Spectral gap of a quantum graph with twelve vertices and 19 wires

The wires are AD, CE, CG, CJ, DE, DF, DG of length 1; AI, BG, BJ, EH, FK, HJ, IL of length 2; AB, BC, EG, FJ, HI of length 4. The Hamiltonian is −d²/dx², with ψ continuous and outgoing slopes that add up to zero at each vertex, so λ₁ = 0. Bound the gap λ₂. How far does it rise when two vertices are merged?

Bounds are rounded outwards (lower ones down, upper ones up). Percentages and ratios come from the printed bounds.

Cutting FK or IL disconnects the graph, so rearrangement compares it only with an interval of the same length 41 (Nicaise): λ₂ ≥ π²/1681 ≥ 0.00587.

From above, take ψ linear on each wire, with A = 2, B = −2, C = −2, D = −1, E = −1, F = −2, G = −2, H = 1, I = 8, J = −2, K = −3, L = 11.

wire | ℓ | ∫ψ′² | ∫ψ | ∫ψ²
AB | 4 | 4 | 0 | 16/3
AD | 1 | 9 | 1/2 | 1
AI | 2 | 18 | 10 | 56
BC | 4 | 0 | −8 | 16
BG | 2 | 0 | −4 | 8
BJ | 2 | 0 | −4 | 8
CE | 1 | 1 | −3/2 | 7/3
CG | 1 | 0 | −2 | 4
CJ | 1 | 0 | −2 | 4
DE | 1 | 0 | −1 | 1
DF | 1 | 1 | −3/2 | 7/3
DG | 1 | 1 | −3/2 | 7/3
EG | 4 | 1/4 | −6 | 28/3
EH | 2 | 2 | 0 | 2/3
FJ | 4 | 0 | −8 | 16
FK | 2 | 1/2 | −5 | 38/3
HI | 4 | 49/4 | 18 | 292/3
HJ | 2 | 9/2 | −1 | 2
IL | 2 | 9/2 | 19 | 182
all | 41 | 58 | 2 | 1291/3

With its mean removed, λ₂ ≤ 58/(1291/3 − 2²/41) = 7134/52919 ≤ 0.1349.

On all such functions, ∫ψ′² − 0.132∫ψ² has the diagonal (1.442, 0.972, 2.942, 3.824, 2.398, 1.442, 2.398, 0.898, 0.898, 1.854, 0.412, 0.412) and the off-diagonals −1.022 for ℓ = 1, −0.544 for ℓ = 2 and −0.338 for ℓ = 4. Of its pivots 1.44, 0.893, 2.81, 3.03, 1.66, 1.02, −0.256, 1.57, 1.38, 4.32, 0.213, 0.0049, one is negative, so these functions' gap exceeds 0.132. The rest of a general ψ vanishes at the vertices, adds its energy without a cross term, and costs at least π²/16. By Cauchy–Schwarz, 1/λ₂ ≤ 1/0.132 + 16/π², so λ₂ ≥ 0.1087. Dividing the wires into equal elements, the same two arguments give:

length | nodes | lower | upper | width/upper | time
1 | 34 | 0.1221 | 0.1237 | 1.3% | 2 ms
1/2 | 75 | 0.12234 | 0.12273 | 0.32% | 4 ms
1/4 | 157 | 0.122400 | 0.122496 | 0.078% | 10 ms
1/8 | 321 | 0.122413 | 0.122437 | 0.020% | 70 ms

On a wire of length ℓ, a solution of energy k² is fixed by its end values, which allows an exact count. The number of levels below k² is Σ⌊kℓ/π⌋ plus the number of negative Gaussian pivots of the vertex matrix with diagonal Σ cot kℓ and off-diagonals −1/sin kℓ.

Here every kℓ is below π, so only the pivots count.

k | pivots, A to L | count
0.34988 | 4.10, 2.47, 7.98, 8.67, 4.72, 2.90, −1.09, 3.77, 3.56, 11.6, 0.611, 1.7×10⁻⁵ | 1
0.34989 | 4.10, 2.47, 7.98, 8.66, 4.72, 2.90, −1.09, 3.77, 3.56, 11.6, 0.611, −7.6×10⁻⁵ | 2

The count alone gives 0.1224160 ≤ λ₂ ≤ 0.1224231, and its lower bound is 21 times the first one.

Merging is one constraint, so the new gap lies between λ₂ and λ₃. The same count gives λ₃ ≤ 0.2129, and is repeated for eight of the 66 pairs, starting where the trial ψ differs most.

merged | trial ψ at its vertices | new λ₂ ≥ | new λ₂ ≤ | change of midpoint
K with L | −3, 11 | 0.16447 | 0.16448 | +34%
B with I | −2, 8 | 0.19319 | 0.19320 | +58%
H with I | 1, 8 | 0.15961 | 0.15962 | +30%
A with D | 2, −1 | 0.14028 | 0.14029 | +15%
D with K | −1, −3 | 0.12407 | 0.12408 | +1.4%
C with K | −2, −3 | 0.12269 | 0.12270 | +0.23%
J with K | −2, −3 | 0.12284 | 0.12285 | +0.35%
F with G | −2, −2 | 0.12248 | 0.12249 | +0.05%

Among these, the largest rise is 58%, for B with I.